A sum of squares for two coupled anharmonic coordinates

(a) A particle in two dimensions has H = −∇² + V with V = x²y²/4 + x²/2 + 2y² (ħ²/2m = 1). E₀ is its lowest energy. Enclose E₀ between a sum of squares and a Gaussian.
(b) As in (a), with V = x²y²/4 + x² + 2y².
(c) As in (a), with V = x²y²/4 + 9x² + 2y².

Bounds are rounded outwards (lower ones down, upper ones up). Gaps and percentages come from the rounded numbers as printed.

(a) For any real vector field W, H = ΣAᵢ†Aᵢ + U with Aᵢ = ∂ᵢ + Wᵢ and U = V + div W − |W|². So E₀ ≥ min U.

W = (7x/10, 7y/10) has div W = 7/5 and |W|² = 49x²/100 + 49y²/100, so
  U = x²y²/4 + x²/100 + 151y²/100 + 7/5
and E₀ ≥ 7/5 = 1.4.

Upper bound. Let ψ² be Gaussian with variances (α, β) and mean 0, so that its kinetic energy is 1/(4α) + 1/(4β). Here ⟨V⟩ = αβ/4 + α/2 + 2β. With α = 2/3 and β = 1/3, E₀ ≤ (3/8 + 3/4) + (1/18 + 1/3 + 2/3) = 157/72 < 2.181.

So 1.400 ≤ E₀ ≤ 2.181, a gap of 36% of the zero-point energy. Numerically (uncertified) E₀ ≈ 2.1789. On the same scale the lower bound misses it by 36%, and the upper by 0.096%.

(b) W = (x, y) has div W = 2 and |W|² = x² + y², so
  U = x²y²/4 + y² + 2
and E₀ ≥ 2.

Upper bound. Here ⟨V⟩ = αβ/4 + α + 2β. With α = 1/2 and β = 1/3, E₀ ≤ (1/2 + 3/4) + (1/24 + 1/2 + 2/3) = 59/24 < 2.459.

So 2.000 ≤ E₀ ≤ 2.459, a gap of 19% of the zero-point energy. Numerically (uncertified) E₀ ≈ 2.4562. On the same scale the lower bound misses it by 19%, and the upper by 0.11%.

(c) W = (7x/5, 7y/5) has div W = 14/5 and |W|² = 49x²/25 + 49y²/25, so
  U = x²y²/4 + 176x²/25 + y²/25 + 14/5
and E₀ ≥ 14/5 = 2.8.

Upper bound. Here ⟨V⟩ = αβ/4 + 9α + 2β. With α = 1/6 and β = 1/3, E₀ ≤ (3/2 + 3/4) + (1/72 + 3/2 + 2/3) = 319/72 < 4.431.

So 2.800 ≤ E₀ ≤ 4.431, a gap of 37% of the zero-point energy. Numerically (uncertified) E₀ ≈ 4.4288. On the same scale the lower bound misses it by 37%, and the upper by 0.050%.